Closed-walk bounds for the Γ-matrix Kitaev model on a five-coordinated tetragonal net, K = (2, 3, 3)

Spins 3/2, each with five anticommuting Hermitian matrices Γ that square to 1, sit on an infinite five-coordinated tetragonal net. Its 3D cell has four sites (A1 to A4), and A3(1,0,0) is A3 shifted by (1,0,0) cells. Each cell's ten bonds form three symmetry classes:
class 1, K₁ = 2: A1–A2, A1–A4, A2–A3, A3–A4 (making squares)
class 2, K₂ = 3: A1–A3(1,0,0), A2–A4(0,1,0) (making dimers)
class 3, K₃ = 3: A1–A2(0,0,−1), A1–A4(−1,0,−1), A2–A3(0,1,1), A3–A4(−1,−1,−1) (making squares)
A site uses a different Γ for each of its bonds in H = Σ K ΓᵢΓⱼ. Bound the ground-state energy per site, e, without assuming a flux sector.

Bounds are rounded outwards (lower ones down, upper ones up). Gaps come from the printed bounds.

Kitaev's mapping turns H into free Majorana fermions with conserved bond signs uᵢⱼ = −uⱼᵢ = ±1. For the best signs, e = −⟨|ε|⟩/2, averaged over the eigenvalues ε of Mᵢⱼ = iKuᵢⱼ. Row sums show |ε| ≤ 13. The moments μₙ = ⟨εⁿ⟩ count closed walks, and odd loops cancel against their reverses. Let w₁, w₂ be the mean product of iu around these loops, from −1 (π flux) to 1:
w₁: A1–A2(0,0,−1)–A3(0,1,0)–A4(−1,0,−1), one square a cell
w₂: A1–A2–A3–A4, one square a cell
With ΣK² = 35 at A1,
  μ₂ = 35
  μ₄ = 2175 + 162w₁ + 32w₂
  μ₆ = 161255 + 25272w₁ + 5952w₂
  μ₈ = 13087809 + 3118176w₁ + 826496w₂ + 518724v
where −1 ≤ v ≤ 1 averages the 72 further loops a cell that 8 steps can trace.

Cauchy–Schwarz gives e ≥ −√μ₂/2 ≥ −2.9581. An even polynomial that touches t = |ε| from above at 4 and 8 uses more:
  180224 + 19200t² − 192t⁴ + t⁶ − 110592t = (t − 4)²(t − 8)²(176 + 24t + t²) ≥ 0.
Averaging gives 110592⟨|ε|⟩ ≤ 595879 − 5832w₁ − 192w₂, which is at most 601903, at w₁ = −1 and w₂ = −1. So e ≥ −601903/221184 > −2.7213.

For a trial sector, take u = 1 along each bond as listed, but −1 on A1–A3(1,0,0), A2–A3(0,1,1), A1(0,0,1)–A2(0,0,1), A2(0,0,1)–A3(0,0,1) and A1(0,0,1)–A2, repeated by (1,1,2), (1,0,0) and (0,1,0). Then w₁ = −1 and w₂ = −1, and this sector has μ₄ = 1981 and μ₆ = 130031. Hölder's inequality gives e ≤ −√(μ₂³/μ₄)/2 ≤ −2.3261, and polynomials under |ε| of degree 8 and 32 give −2.5330 and −2.6509. An uncertified band sum is −2.6574.

Any even polynomial above |ε| on [0, 13] bounds e from below once every loop is given its worst flux. A linear program picks one of each degree, and Sturm's theorem checks it. The last two columns describe the uncertified optimum, and like the gap they use the loop relations.
degree | loop types | e ≥ | with loop relations | relative gap to −2.6509 | touches at t | w₁, w₂
2 | 0 | −2.9581 | −2.9581 | 12% | 5.9 | –
4 | 2 | −2.8624 | −2.8624 | 8.0% | 5.4, 13.0 | −1, −1
6 | 2 | −2.7165 | −2.7165 | 2.5% | 3.5, 8.3 | −1, −1
8 | 23 | −2.7165 | −2.7060 | 2.1% | 3.3, 8.1, 13.0 | −1, −0.70
10 | 196 | −2.7165 | −2.6833 | 1.2% | 2.8, 6.8, 9.0 | −1, −0.47
The 3616 loop relations at degree 10 are among the linear inequalities that follow when two loops' signs fix that of a third.

The best lower bound is the table's entry for degree 10 with loop relations, from a separate polynomial that isn't printed. So −2.6833 ≤ e ≤ −2.6509. At degree 10 with the loop relations, w₁ ≥ 0 would force e ≥ −2.6504, so over 50% of those squares have π flux. The 0.0324 between the bounds is too wide for this energy argument to fix the sign of w₂.